Stark shift of 1-methylpyrrole at 10 kV/cm

Treat 1-methylpyrrole (SMILES Cn1cccc1) as a rigid rotor with principal axes a, b and c, ignoring nuclear spin. Its calculated dipole (B3LYP/def2-SVPD) is 2.12 D along the a axis. With no angular momentum about the field, a state is a function of the field's direction n = (x, y, z) in the frame (a, b, c). In GHz, with its rounded rotational constants, a coupling of 0.5034 per D·kV/cm and L = −i n×∇ on the unit sphere,

H = 8.67 L_x² + 3.54 L_y² + 2.56 L_z² − 10.7x.

Bound its lowest eigenvalue E, and how well 10 kV/cm orients the dipole. All claims are about this model, not about experiment.

Bounds, including derived ones and any figure marked "at least", are rounded outwards (lower ones down, upper ones up). Gaps and percentages come from the printed bounds.

The field term alone gives E ≥ −10.7. To use the kinetic energy, take Barta's bound E ≥ min Hψ/ψ with ψ = exp(k·n). The linear part of this local energy is (6.1k_x − 10.7)x, when k_y = k_z = 0, and the rest is −8.67(n×k)_x² − 3.54(n×k)_y² − 2.56(n×k)_z². Cancelling the linear part, with k ≈ (1.75, 0, 0), proves E ≥ −10.90, worse than before. The better choice k = (1, 0, 0) has

Hψ/ψ ≈ −4.6x − 2.56y² − 3.54z².

Add 3.541(x² + y² + z² − 1), which is zero, and complete the squares:

3.541(x − 0.6495)² + 0.981y² + 0.001z² − 5.0349.

Done in exact fractions, this gives E ≥ −5.035.

From above, k = (1.24, 0, 0) has |⟨n⟩| = coth 2|k| − 1/(2|k|) = 0.610899, with |k| = 1.24000, and energy (0.610899/1.24000)(3.05·1.24² − 10.7·1.24). Hence E ≤ −4.226.

For a convergent ladder, keep the spherical harmonics up to J, and within the rest replace the field term by its minimum, −10.7. That lowers H and leaves only shell J + 1 coupled; higher shells lie above 2.56(J + 2)(J + 3) − 10.7. At J = 0 the coupled levels solve E = −10.7²/[3(−4.60 − E)], the rest of shell 1 lies at 0.53 and 1.51, and the bound is the least of all these.

J | lower | Ritz (upper) | gap/|E| | time
0 | −8.9 | 0 | 209% | 5 ms
1 | −4.64 | −3.83 | 19% | 5 ms
2 | −4.266 | −4.246 | 0.47% | 6 ms
3 | −4.26053 | −4.26032 | 0.0049% | 6 ms
4 | −4.2604955 | −4.2604945 | 2.3×10⁻⁵% | 7 ms
5 | −4.2604954 | −4.2604953 | 2.3×10⁻⁶% | 9 ms

So the exponentials miss E by 18% from below and 0.81% from above, and the ladder passes them at J = 1 and J = 2. Second-order perturbation theory, −(10.7²/6.1)/3 = −6.26, is too low by at least 1.9. Harmonic libration about the field, with quanta 7.402 and 8.704, gives half their sum less 10.7, or −2.647, too high by at least 1.6.

E is concave in the field, and its slope against the relative field is −10.7⟨cos⟩, for the angle between dipole and field. At 9.9 and 10.1 kV/cm it is at least −4.19491 and −4.32632, against at most −4.26049 midway. So (−4.19491 + 4.26049)/0.01 ≤ 10.7⟨cos⟩ ≤ (−4.26049 + 4.32632)/0.01, and for 1-methylpyrrole ⟨cos⟩ lies in [0.6128, 0.6153]. The next eigenvalue of this H, 6.1 above E without a field, lies in [7.763988, 7.763990] by the last row's matrices, which is 12.0244 to 12.0245 above it.

Gaps and ratios use the printed bounds unless stated. Intermediate decimals and uncertified values are each rounded from full precision. The comparisons with E use the table's best bounds, which are tighter than the worked exponentials'.